Three charges in a plane, antisymmetric: from a local energy fitted at a few configurations to a proof

Particles 1, 2 and 3 move in the xy plane with masses 1, 1 and 4 and charges −1, −1 and 2, and their centre of mass is at rest. The distances of 1 and 2 from 3 are a and b, and from each other u. Throughout, ∇² stands for Σ∇ᵢ²/mᵢ and ∇f·∇g for Σ∇ᵢf·∇ᵢg/mᵢ, summed over the moving particles. E is the lowest level with orbital angular momentum 0 whose spatial wave function is antisymmetric in 1 and 2 and even under y → −y. In units with ħ = 1, in which the Coulomb energy of unit charges at unit distance is 1,
  H = −∇²/2 + V, with V = −2/a − 2/b + 1/u.
A large variational calculation gives E ≈ −6.6394 (computed), and the continuum for this symmetry starts at −6.4. The task is to prove a lower bound without a basis set.

Use Hylleraas's coordinates s = a + b, t = a − b and u. Let p = ab, and let c = (a² + b² − u²)/(2ab) be the cosine of the angle at 3. So V = 1/u − 2s/p, and the configurations are |t| ≤ u ≤ s. The lowest state is unique and has no nodes beyond those that its symmetry forces, so it is χ times a function of s, t and u that is even in t, where χ = st. As ∇²χ = 0, ∇²(χf) = χΔf, where Δf = ∇²f + 2∇χ·∇f/χ. Then
  |∇s|² = 5/2 + c/2, |∇t|² = 5/2 − c/2, |∇u|² = 2, ∇s·∇t = 0, ∇s·∇u = s(1 − c)/u, ∇t·∇u = t(1 + c)/u, Δs = 5/s + 5s/(4p) + c/s, Δt = 5/t − 5t/(4p) − c/t, Δu = 6/u.

The local energy of φ = χ exp(−S) is
  W = Hφ/φ = V + ΔS/2 − |∇S|²/2.
For any state ψ of this form, integration by parts gives ⟨ψ|H − W|ψ⟩ = ∫|∇ψ − ψ∇φ/φ|²/2 ≥ 0, so E ≥ inf W (Barta's inequality). Here S must be finite inside the region. It may have cusps, but no kink across a surface, which would add a delta function to W. It is easy to choose the coefficients that maximize the lowest W on a sample of configurations, but that proves nothing, since the optimum tends to push W down wherever it is not sampled. So minimize W numerically to find a counterexample, a simple configuration where W is lower, add it to the sample, and optimize again. The coefficients are rounded one at a time, optimizing the rest again. Rounding can lower W a little. The final bound is a round number just below inf W, and its gap to E comes from the printed numbers. Where W can diverge, the constraint is that its leading coefficient is not negative. Limits are for ε → 0⁺.

Take S = αs + βu + γt²/s + δ ln(1 + s) + ηt²/(1 + u), for which
  ∂S/∂s = α − γt²/s² + δ/(1 + s),
  ∂S/∂t = 2γt/s + 2ηt/(1 + u),
  ∂S/∂u = β − ηt²/(1 + u)²,
  ΔS = 5(α + 3γ)/s + 6β/u + 5αs/(4p) − 15γt²/(4sp) + (α − 3γ)c/s + 5δ/(s(1 + s)) + 5δs/(4p(1 + s)) + δc/(s(1 + s)) − 5δ/(2(1 + s)²) − δc/(2(1 + s)²) + 15η/(1 + u) − 5ηt²/(2p(1 + u)) − 3ηc/(1 + u) − 4ηt²(1 + c)/(u(1 + u)²) − 6ηt²/(u(1 + u)²) + 4ηt²/(1 + u)³.
The last three terms of S were picked by scanning about 50 simple ones, with constants sized from the variational wave function. That scan already optimized S over all configurations, and proved E ≥ −7.15 with
  S = 1.69s − 0.25u − 0.17t²/s + 1.2 ln(1 + s) − 0.5t²/(1 + u).
Here the coefficients are found again from a sample, and the known optimum's gap to E sets how finely to round, and when to stop.

Begin with a sample of typical configurations, drawn at random from the variational wave function and moved to the nearest points of a coarse grid:
  s = 3.5, t = 1.5, u = 3 (110° apart as seen from 3): W ≈ −2.467 + 1.539α + β + 1.811γ + 0.2847δ + 1.594η − (1.078α + 0.7304β − 0.198γ + 0.2396δ − 0.1027η)² − (0.683β + 0.2039γ + 0.08238η)² − (0.9701γ + 0.8488η)²
  s = 1.75, t = 1, u = 1.25 (63° apart as seen from 3): W ≈ −5.99 + 3.68α + 2.4β + 1.82γ + 1.16δ + 1.19η − (1.17α + 0.327β − 0.381γ + 0.425δ − 0.0646η)² − (0.945β + 0.704γ + 0.361η)² − (0.995γ + 0.774η)²
  s = 3.5, t = 1.5, u = 2.5 (78° apart as seen from 3): W ≈ −2.4 + 1.618α + 1.2β + 1.575γ + 0.2953δ + 1.444η − (1.14α + 0.4912β − 0.2094γ + 0.2534δ − 0.09021η)² − (0.8711β + 0.3542γ + 0.1942η)² − (0.8696γ + 0.8696η)²
  s = 4.5, t = 1.5, u = 3 (76° apart as seen from 3): W ≈ −1.667 + 1.208α + β + 1.375γ + 0.1763δ + 1.438η − (1.146α + 0.491β − 0.1273γ + 0.2083δ − 0.06905η)² − (0.8712β + 0.2391γ + 0.1465η)² − (0.686γ + 0.7717η)²
  s = 4, t = 1.5, u = 3 (89° apart as seen from 3): W ≈ −1.99 + 1.35α + β + 1.56γ + 0.221δ + 1.5η − (1.12α + 0.584β − 0.158γ + 0.224δ − 0.0822η)² − (0.811β + 0.235γ + 0.121η)² − (0.803γ + 0.803η)²
  s = 2.5, t = 1.5, u = 2.5 (in line on opposite sides of 3): W ≈ −4.6 + 2.36α + 1.2β + 1.91γ + 0.593δ + 1.65η − (α + β − 0.36γ + 0.286δ − 0.184η)² − (1.47γ + 1.05η)²
  s = 3.25, t = 1.5, u = 3 (129° apart as seen from 3): W ≈ −2.794 + 1.651α + β + 1.971γ + 0.3278δ + 1.665η − (1.046α + 0.8411β − 0.2228γ + 0.2461δ − 0.1183η)² − (0.5409β + 0.1604γ + 0.05424η)² − (1.083γ + 0.8797η)²
  s = 2.25, t = 1.5, u = 2 (104° apart as seen from 3): W ≈ −5.9 + 3.06α + 1.5β + 0.83γ + 0.828δ + 0.892η − (1.09α + 0.642β − 0.485γ + 0.335δ − 0.16η)² − (0.767β + 0.493γ + 0.178η)² − (1.45γ + 1.08η)²
  s = 3.5, t = 1.5, u = 2 (49° apart as seen from 3): W ≈ −2.3 + 1.682α + 1.5β + 1.382γ + 0.3041δ + 1.179η − (1.188α + 0.2577β − 0.2183γ + 0.2641δ − 0.06442η)² − (0.9662β + 0.5489γ + 0.3988η)² − (0.7055γ + 0.8231η)²
  s = 2.6, t = 1.5, u = 2.5 (141° apart as seen from 3): W ≈ −4.21 + 2.25α + 1.2β + 1.89γ + 0.545δ + 1.61η − (1.03α + 0.897β − 0.342γ + 0.286δ − 0.165η)² − (0.441β + 0.177γ + 0.0507η)² − (1.37γ + 1.02η)²
  s = 2.1, t = 1.5, u = 1.6 (45° apart as seen from 3): W ≈ −7.153 + 3.791α + 1.875β − 0.6581γ + 1.074δ − 0.6106η − (1.195α + 0.1576β − 0.6097γ + 0.3855δ − 0.05246η)² − (0.9875β + 1.162γ + 0.6095η)² − (0.9154γ + 0.7394η)²
  s = 1.5, t = 1, u = 1.25 (84° apart as seen from 3): W ≈ −8.8 + 4.7α + 2.4β + 0.9γ + 1.68δ + 0.843η − (1.13α + 0.478β − 0.502γ + 0.452δ − 0.0945η)² − (0.878β + 0.668γ + 0.272η)² − (1.32γ + 0.877η)²
  s = 1.25, t = 0.5, u = 0.75 (58° apart as seen from 3): W ≈ −6.286 + 4.59α + 4β + 4.229γ + 1.767δ + 2.728η − (1.175α + 0.3377β − 0.188γ + 0.5223δ − 0.02757η)² − (0.9413β + 0.4317γ + 0.2315η)² − (0.7279γ + 0.5199η)²
  s = 3, t = 1.5, u = 3 (in line on opposite sides of 3): W ≈ −3.222 + 1.778α + β + 2.167γ + 0.3819δ + 1.763η − (α + β − 0.25γ + 0.25δ − 0.1406η)² − (1.225γ + 0.9186η)²
  s = 1.35, t = 1, u = 1.25 (112° apart as seen from 3): W ≈ −12.33 + 5.819α + 2.4β − 0.7903γ + 2.266δ + 0.3784η − (1.076α + 0.6864β − 0.5905γ + 0.4579δ − 0.1356η)² − (0.7273β + 0.5151γ + 0.1654η)² − (1.637γ + 0.9822η)²
The last nine were added one at a time, because the fits to smaller samples overshot the computed E by too much.

Round 1. The best coefficients for the sample are about η = −1.4, δ = 4.7, γ = 1.4, β = −0.69 and α = 1.03, and the lowest W in it is then −4.44. That is above the computed E, so W must be lower somewhere else.
A counterexample is s = 1/ε + ε, t = 1/ε, u = 1/ε (particle 2 at 3, particle 1 far away, in line on the same side of 3), where
  εW → 5α/4 − 15γ/4 − 5η/2 − 4.
With these coefficients that is −4.5, so W → −∞. Add it to the sample.

Round 2. The best coefficients for the sample are about η = 0.18, δ = −3, γ = −0.232, β = −0.23 and α = 2.864, and the lowest W in it is then −5.64. That is above the computed E, so W must be lower somewhere else.
A counterexample is s = 2ε, t = ε, u = 2ε (both at 3, in line on opposite sides of 3), where
  εW → 8α/3 + 3β/2 + 13γ/4 + 8δ/3 − 29/6.
With these coefficients that is −6.3, so W → −∞. Add it to the sample.

Round 3. The best coefficients for the sample are about η = −0.87, δ = −0.55, γ = 0.235, β = −0.15 and α = 2.165, and the lowest W in it is then −5.92. That is above the computed E, so W must be lower somewhere else.
A counterexample is s = ε + ε², t = ε, u = ε (both at 3, in line on the same side of 3), where
  ε²W → 5α/4 − 15γ/4 + 5δ/4 − 4.
With these coefficients that is −2.9, so W → −∞. Add it to the sample.

Round 4. The best coefficients for the sample are about η = −0.06, δ = 0.12, γ = −0.33, β = 0.13 and α = 2.09, and the lowest W in it is then −6.48. That is above the computed E, so W must be lower somewhere else.
A counterexample is s = 1/ε + 1, t = 1/ε, u = 1/ε (particle 1 far away, in line on the same side of 3), where
  W tends to about −4 + 1.25α − 3.75γ − 2.5η − (1.2247α − 1.2247γ)² − (β + 2γ + η)².
With these coefficients that is −9.13. Add it to the sample.

Round 5. The best coefficients for the sample are about η = −0.48, δ = 0.96, γ = −0.135, β = −0.091 and α = 1.835, and the lowest W in it is then −6.53. That is above the computed E, so W must be lower somewhere else.
A counterexample is s = 1/ε + 1, t = 1/ε, u = 1/ε + 1 (particle 1 far away, in line on opposite sides of 3), where
  W tends to about −4 + 1.25α − 3.75γ − 2.5η − (α + β − γ − η)² − (2.45γ + 2.45η)².
With these coefficients that is −7.83. Add it to the sample.

Round 6. The best coefficients for the sample are about η = −0.41, δ = 0.82, γ = −0.225, β = −0.244 and α = 1.706, and the lowest W in it is then −6.82.
A counterexample is s = 1.02, t = 1, u = 1.02 (in line on opposite sides of 3), where
  W ≈ −201 + 65.08α + 2.941β − 173.2γ + 31.97δ − 57.29η − (α + β − 0.9612γ + 0.495δ − 0.2451η)² − (2.401γ + 1.213η)².
With these coefficients that is −7.87. Add it to the sample.

Round 7. The best coefficients for the sample are about η = −0.4, δ = 0.84, γ = −0.232, β = −0.23 and α = 1.704, and the lowest W in it is then −6.83.
A counterexample is s = 1, t = 0.9, u = 1 (in line on opposite sides of 3), where
  W ≈ −41.11 + 15.16α + 3β − 22.97γ + 7.329δ − 6.563η − (α + β − 0.81γ + 0.5δ − 0.2025η)² − (2.205γ + 1.102η)².
With these coefficients that is −7.44. Add it to the sample.

Round 8. The best coefficients for the sample are about η = −0.37, δ = 0.93, γ = −0.254, β = −0.194 and α = 1.7, and the lowest W in it is then −6.87.
A counterexample is s = 3.2, t = 3, u = 3 (in line on the same side of 3), where
  W ≈ −20.31 + 7.389α + β − 15.14γ + 1.674δ − 8.604η − (1.225α − 1.076γ + 0.2916δ)² − (β + 1.875γ + 0.9375η)².
With these coefficients that is −7.29. Add it to the sample.

Round 9. The best coefficients for the sample are about η = −0.43, δ = 1.28, γ = −0.25, β = −0.21 and α = 1.59, and the lowest W in it is then −7.03.
A counterexample is s = 2.3, t = 2, u = 2.1 (69° apart as seen from 3), where
  W ≈ −13.79 + 5.624α + 1.429β − 7.088γ + 1.581δ − 3.625η − (1.158α + 0.3006β − 0.8757γ + 0.3509δ − 0.1251η)² − (0.9538β + 1.185γ + 0.482η)² − (1.45γ + 1.076η)².
With these coefficients that is −7.22. Add it to the sample.

Round 10. The best coefficients for the sample are about η = −0.52, δ = 1.1, γ = −0.15, β = −0.28 and α = 1.71, and the lowest W in it is then −7.11.
No configuration is much lower now. With S = 1.71s − 0.28u − 0.15t²/s + 1.1 ln(1 + s) − 0.52t²/(1 + u), the inequality W ≥ −7.22, with its denominators cleared, was verified rigorously for all configurations by Bernstein subdivision. That proves E ≥ −7.22, which leaves a gap of 0.58 to the computed E. This bound is worse than the −7.15 that the scan had already proved. Without rounding, the lowest W in the sample could reach −7.11 (computed). So no coefficients can give more than about that, and the rest of the gap needs more terms.